The ground-state spin of Fe₈ as a sulfide-bridged singly bridged double cubane

Sites 1, 2, 3, 6, 7, 8 are Fe³⁺ (s = 5/2); sites 4, 5 are Fe²⁺ (s = 2). H = Σ J Sᵢ·Sⱼ over 13 bonds (model values, cm⁻¹):
J = 200 on 1–2, 1–3, 2–3, 6–7, 6–8, 7–8
J = 100 on 1–4, 2–4, 3–4, 5–6, 5–7, 5–8
J = 50 on 4–5
Without diagonalizing, which total spin from 0 to 19 has the least energy E(S)? M is the total Sᶻ.

Bounds are rounded outwards (lower ones down, upper ones up). Differences and the percentage come from the printed bounds.

Lieb–Mattis fails on the loop 1–2–3–1, with its 3 antiferromagnetic bonds. A best collinear state turns 2, 3, 5, 6 down and frustrates 1–4, 2–3, 5–6, 7–8, for an energy −10700 + 2×3500 = −3700 and |M| = 0.

S(A) sums the spins on the sites A, and a ⊗ b → c gives the sizes of two spins and of their sum. In a coupled state Sᵢ acts as gᵢS(A) (projection theorem), with g = 1 at first. Joining A to B adds the energy K times the product S(A)·S(B), where K = Σ J gᵢgⱼ over the bonds between them:
  S₁ with S₂, 5/2 ⊗ 5/2 → 3: product (12 − 8.75 − 8.75)/2 = −2.75, K = 200, energy −550; g scales by 1/2 and 1/2.
  S(1,2) with S₃, 3 ⊗ 5/2 → 1/2: product (0.75 − 12 − 8.75)/2 = −10, K = 2×200×(1/2) = 200, energy −2000; g scales by (12 − 10)/0.75 = 8/3 and −5/3.
  S(1,2,3) with S₄, 1/2 ⊗ 2 → 3/2: product (3.75 − 0.75 − 6)/2 = −1.5, K = 2×100×(4/3) + 100×(−5/3) = 100, energy −150; g scales by (0.75 − 1.5)/3.75 = −1/5 and 6/5.
  S₆ with S₇, 5/2 ⊗ 5/2 → 2: product (6 − 8.75 − 8.75)/2 = −5.75, K = 200, energy −1150; g scales by 1/2 and 1/2.
  S(1,2,3,4) with S₅, 3/2 ⊗ 2 → 1/2: product (0.75 − 3.75 − 6)/2 = −4.5, K = 50×(6/5) = 60, energy −270; g scales by (3.75 − 4.5)/0.75 = −1 and 2.
  S(1…5) with S₈, 1/2 ⊗ 5/2 → 2: product (6 − 0.75 − 8.75)/2 = −1.75, K = 100×2 = 200, energy −350; g scales by (0.75 − 1.75)/6 = −1/6 and 7/6.
  S(1…5,8) with S(6,7), 2 ⊗ 2 → 0: product (0 − 6 − 6)/2 = −6, K = 2×100×(−1/3)×(1/2) + 2×200×(1/2)×(7/6) = 200, energy −1200.
So min E ≤ −550 − 2000 − 150 − 1150 − 270 − 350 − 1200 = −5670, with S = 0. A matrix-product state certifies E(0) ≤ −5671.2. Any sector with a lower bound above that is out.

Split H − 250M into solvable pieces, whose minima add up to a lower bound. M′ is a piece's own M:
  50 S₄·S₅ − 100M′ is least at 2 ⊗ 2 → 1: 50×(−5) − 100×1 = −350
  50 S(1,2,3)² − 100M′ is least at spin 1/2: 50×0.75 − 100×(1/2) = −12.5; likewise S(6,7,8)²
  50 S(1,2,3,4)² − 150M′ is least at spin 1/2: 50×0.75 − 150×(1/2) = −37.5; likewise S(5,6,7,8)²
Bonds in several pieces get their full J: 2×100 = 200 on 1–2 (and bonds equivalent by symmetry). The pieces' fields total 150 + 100 = 250 on every site. Subtract the squares' s(s+1) terms, 5850. The sum is −350 − 2×12.5 − 2×37.5 − 5850 = −6300, so at M = S, E(S) ≥ −6300 + 250S. That reaches −5671.2 at S ≈ 2.52, and excludes S ≥ 3.

A moment bound minimizes ⟨H⟩ requiring only ⟨O†O⟩ ≥ 0 for spin polynomials O of a given degree (at degree 3, scalars and vectors on connected sites), and that S² acts as S(S+1) in the moments used. Optimality adds two facts about a sector's lowest state: ⟨[H, Sᵢ·Sⱼ×Sₖ]⟩ = 0, and ⟨[O, [H, O]]⟩ ≥ 0 for O = Σ c Sᵢ·Sⱼ. Certified bounds on E(S) (costs are for S = 0), with a dash where one wasn't run:
S | multiplets | degree 1 (5 moments, <0.1 s) ≥ | degree 2 (37, <0.1 s) ≥ | + optimality (37, <0.1 s) ≥ | + degree 3 (111, 0.3 s) ≥ | trial ≤
0 | 2085 | −5850.1 | −5694.7 | −5693.8 | −5691.7 | −5671.2
1 | 6005 | −5783.4 | −5634.5 | −5633.9 | −5626.2 | −5610.8
2 | 9225 | −5650.1 | −5508.4 | – | – | –
The spins not listed are already excluded.

Degree 1 removes S = 2; degree 2 removes S = 1. E(0) is enclosed to 20.5 cm⁻¹ (0.36% of 5671.2). So the ground state has S = 0, as the collinear state suggests. The lowest level of another spin lies between −5626.2 + 5671.2 = 45 and −5610.8 + 5691.7 = 80.9 cm⁻¹ higher.

Uncertified, symmetrized ⟨Sᵢ·Sⱼ⟩ at S = 0 in the last relaxation (trial state in brackets), for one bond of each symmetry class: −4.13 (−4.25) on 1–2, −0.80 (−0.50) on 1–4, −5.07 (−5.45) on 4–5.